Exactly solvable pieces for the spin-1 Heisenberg model on a five-coordinated tetragonal net, J = (1/3, 1)

Spins 1 sit on an infinite five-coordinated tetragonal net. Its 3D cell has four sites (A1 to A4), and A2(0,1,0) is A2 shifted by (0,1,0) cells. Each cell's ten bonds form two symmetry classes:
class 1, J₁ = 1/3: A1–A2, A1–A2(0,1,0), A1–A3, A1–A3(−1,0,0), A2–A4, A2–A4(−1,0,0), A3–A4(0,0,−2), A3–A4(0,1,−2) (making separate nets)
class 2, J₂ = 1: A1–A4(0,1,−1), A2–A3(−1,0,1) (making dimers)
H = Σ J Sᵢ·Sⱼ counts each bond once, with ħ = 1. Bound the ground-state energy per site, e.

Decimal bounds are rounded outwards (lower ones down, upper ones up). Gaps and percentages come from the printed numbers.

Let cₖ be the mean of ⟨S·S⟩ over class k. The classes have 2 and 1/2 bonds per site, so e = (2/3)c₁ + (1/2)c₂. An operator inequality on a small piece, averaged over its symmetry copies, constrains c₁ and c₂ in any state. Minimizing e under such constraints gives a lower bound. A piece's sites are numbered as listed, and a sum of spins shares its letter with its quantum number.

Single bonds allow −2 ≤ c₁, c₂ ≤ 1, so e ≥ −7/3, with the optimum c = (−2, −2).

Stars.
(a) On the two-arm star {A1, A2, A4(0,1,−1)}, K = S₂+S₃ and T = S₁+K give S₁·K = (1/2)T(T+1) − (1/2)K(K+1) − 1, with minimum −3 at (K, T) = (2, 1) (next −2 at (1, 0), then −1 at (1, 1) and (2, 2)). Its bonds 1–2 (class 1) and 1–3 (class 2) give c₁ + c₂ ≥ −3, which the last optimum's −4 violates.
(b) On the three-arm star {A1, A2, A3, A4(0,1,−1)}, K = S₂+S₃+S₄ and T = S₁+K give S₁·K = (1/2)T(T+1) − (1/2)K(K+1) − 1, with minimum −4 at (K, T) = (3, 2) (next −3 at (2, 1), then −2 at (1, 0)). Its bonds 1–2, 1–3 (class 1) and 1–4 (class 2) give 2c₁ + c₂ ≥ −4, which the last optimum's −6 violates.
By (a) and (b), e = (1/3)(c₁ + c₂) + (1/6)(2c₁ + c₂) ≥ −1 − 2/3 = −5/3, now at c = (−1, −2).

Trial states give upper bounds.
Put A2 and A3 down and A1 and A4 up, reversing with each step along the third axis. Then 8 of 8 and 2 of 2 bonds are antiparallel, so c = (−1, −1) and e ≤ −7/6 < −1.1666.
On each antiparallel bond of class 2, with i up and j down, now apply exp(−2iθ SˣᵢSʸⱼ), and write s = sin θ, u = cos θ. These gates commute, and a partner of spin S shortens a site's mean spin by u^(2S). Summing 2S over a site's partners gives m = 2. With g = uᵐ⁻¹, a gated bond's ⟨S·S⟩ is multiplied by gᵢgⱼ + s(gᵢ + gⱼ), and any other's by u^(2S) for each partner that its ends don't share:
  c₁ = −u⁴
  c₂ = −u² − 2su
At s = 0.26, c ≈ (−0.8694, −1.4345) and e ≤ −1.2968.
Or isolate the bonds {A1, A4(0,1,−1)} and {A2, A3(−1,0,1)}, repeated in every cell. Rotation-averaged ground states make all other bonds vanish. So e ≤ (−2 × 2)/4 = −1.

Each row keeps the pieces above it, except in the last column. Gaps run from the exact fractions above to the −1.2968 of the gated state, relative to its magnitude.
pieces added | inequalities kept for these pieces (the strongest for each left side) | e ≥ | gap | e ≥ from these and single bonds
single bonds | 4 | −2.3334 | 80% | −2.3334
stars | 5 | −1.6667 | 29% | −1.6667
Of the inequalities kept in all rows together, three aren't printed above, as no bound in the table needs them.

So −1.6667 ≤ e ≤ −1.2968. The gated state leaves slack 0.6961 in (a) and 0.8267 in (b). Multiplied by 1/3 and 1/6, that is 63% and 37% of the gap of 0.3699. With e ≤ −1.2968, the inequalities above force c₁ ≤ −0.445; c₂ ≤ 0.074.

Varying J₁ alone also uses:
  4c₁ ≥ −5, from equal weights on the four-arm star {A1, A2, A3, A2(0,1,0), A3(−1,0,0)}
  4c₁ + c₂ ≥ −6, from equal weights on the five-arm star {A1, A2, A3, A2(0,1,0), A3(−1,0,0), A4(0,1,−1)}
The bound is then a broken line:
J₁ | optimal c | e ≥
0 to 1 | (−1, −2) | −1 − 2J₁
1 to 2 | (−5/4, −1) | −1/2 − (5/2)J₁